A Delsarte–Yudin test of the axes through an eigenspace embedding of the point graph of a generalized hexagon of order (5, 1) as a ground state of 1/r² on ℝP¹²⁴

N = 186 undirected axes in ℝ¹²⁵ act as classical particles. Two at an angle θ have the distance r = sin θ. The energy E sums 1/r² over all 17205 pairs, and E₀ is its minimum. The candidate is the axes through the vertices of the point graph of a generalized hexagon of order (5, 1), which is distance-regular with intersection array {10, 5, 5; 1, 1, 2}, projected on the eigenspace −2 of its adjacency matrix and normalized.

Bounds are rounded outwards (lower ones down, upper ones up). Unlike other decimals, differences from a bound (also as percentages) use its printed value, and shares of the slack are rounded so that they add up.

A vertex has 10, 50, 125 others at graph distances 1, 2, 3. The eigenvalue equation for the inner products t_i at distance i reads 10t₁ = −2, 1 + 4t₁ + 5t₂ = −2t₁, t₁ + 4t₂ + 5t₃ = −2t₂, so they are −1/5, 1/25, −1/125. Their squares sum to 186/125 over all vertices, which confirms the dimension 186/(186/125) = 125. For axes these inner products are squared.

With t = cos²θ, a pair has f(t) = 1/(1 − t). The zonal polynomials of ℝP¹²⁴ are P₁ = (125t − 1)/124, P₂ = (5461t² − 254t + 1)/5208, P₃ = (749189t³ − 84495t² + 1935t − 5)/666624, P₄ = (3068937t⁴ − 627228t³ + 34846t² − 524t + 1)/2476032, P₅ = (51016197t⁵ − 16281765t⁴ + 1639890t³ − 59850t² + 665t − 1)/36315136, … Decimals are calculated from unrounded values, and then rounded.
t | partners n | f | P₁ | P₂ | P₃ | P₄ | P₅
1/15625 | 125 | 15625/15624 | −1/125 | 0.00018890 | −7.3152×10⁻⁶ | 3.9039×10⁻⁷ | −2.6372×10⁻⁸
1/625 | 50 | 625/624 | −1/155 | 319/2734375 | −3.1761×10⁻⁶ | 1.0026×10⁻⁷ | −2.2747×10⁻⁹
1/25 | 10 | 25/24 | 1/31 | −11/135625 | −151/6781250 | 223/157421875 | −4.5829×10⁻⁸
So E/N = ½ Σ n f = 18839125/203112. The candidate's structure factors S_k = 1 + Σ n P_k are S₁ = 0, S₂ = 1.0286, S₃ = 0.99870, S₄ = 1.0001, S₅ = 1.0000, so it's a 1-design. Any configuration's S_k are sums of squares, and for h = Σ c_k P_k,
2E/N = 186c₀ − h(1) + Σ n (f − h) + Σ_(k≥1) c_k S_k.
A bound needs h ≤ f and c₁, c₂, … ≥ 0.

Interpolating f at its own 1/15625, 1/15625, 1/625, 1/625, 1/25, 1/25 gives Newton coefficients 15625/15624, 1.000128, 1.0017308, 1.0033361, 1.0451418, 1.0886894, and h = 1.0081967 + 1.0409829 P₁ + 1.07369 P₂ + 1.1033342 P₃ + 1.085495 P₄ + 0.77496765 P₅. It proves E₀/N ≥ 90.718, and misses the candidate by (c₂S₂ + c₃S₃ + c₄S₄ + c₅S₅)/2 ≈ 2.03.

With S₁ = 0 the 185 partners have the mean t = 61/23125, so Jensen's inequality suggests a tangent nearby. At t = 1/379, f = 379/378 and f′ = 143641/142884, so the tangent is h = 1.0080354 + 0.99725562 P₁. The slack f − h = (143641/142884)(t − 1/379)²/(1 − t) is nonnegative on [0, 1). Hence E₀/N ≥ (186c₀ − h(1))/2 ≈ (186 × 1.0080354 − 379/189)/2, and
92.74464 ≤ E₀/N ≤ 92.75240.

These bounds differ by 0.00776, which is 1.5% of the 0.506 saved over random positions. Of the slack, 5.4% comes from t = 1/15625, 0.3% from t = 1/625 and 94.3% from t = 1/25.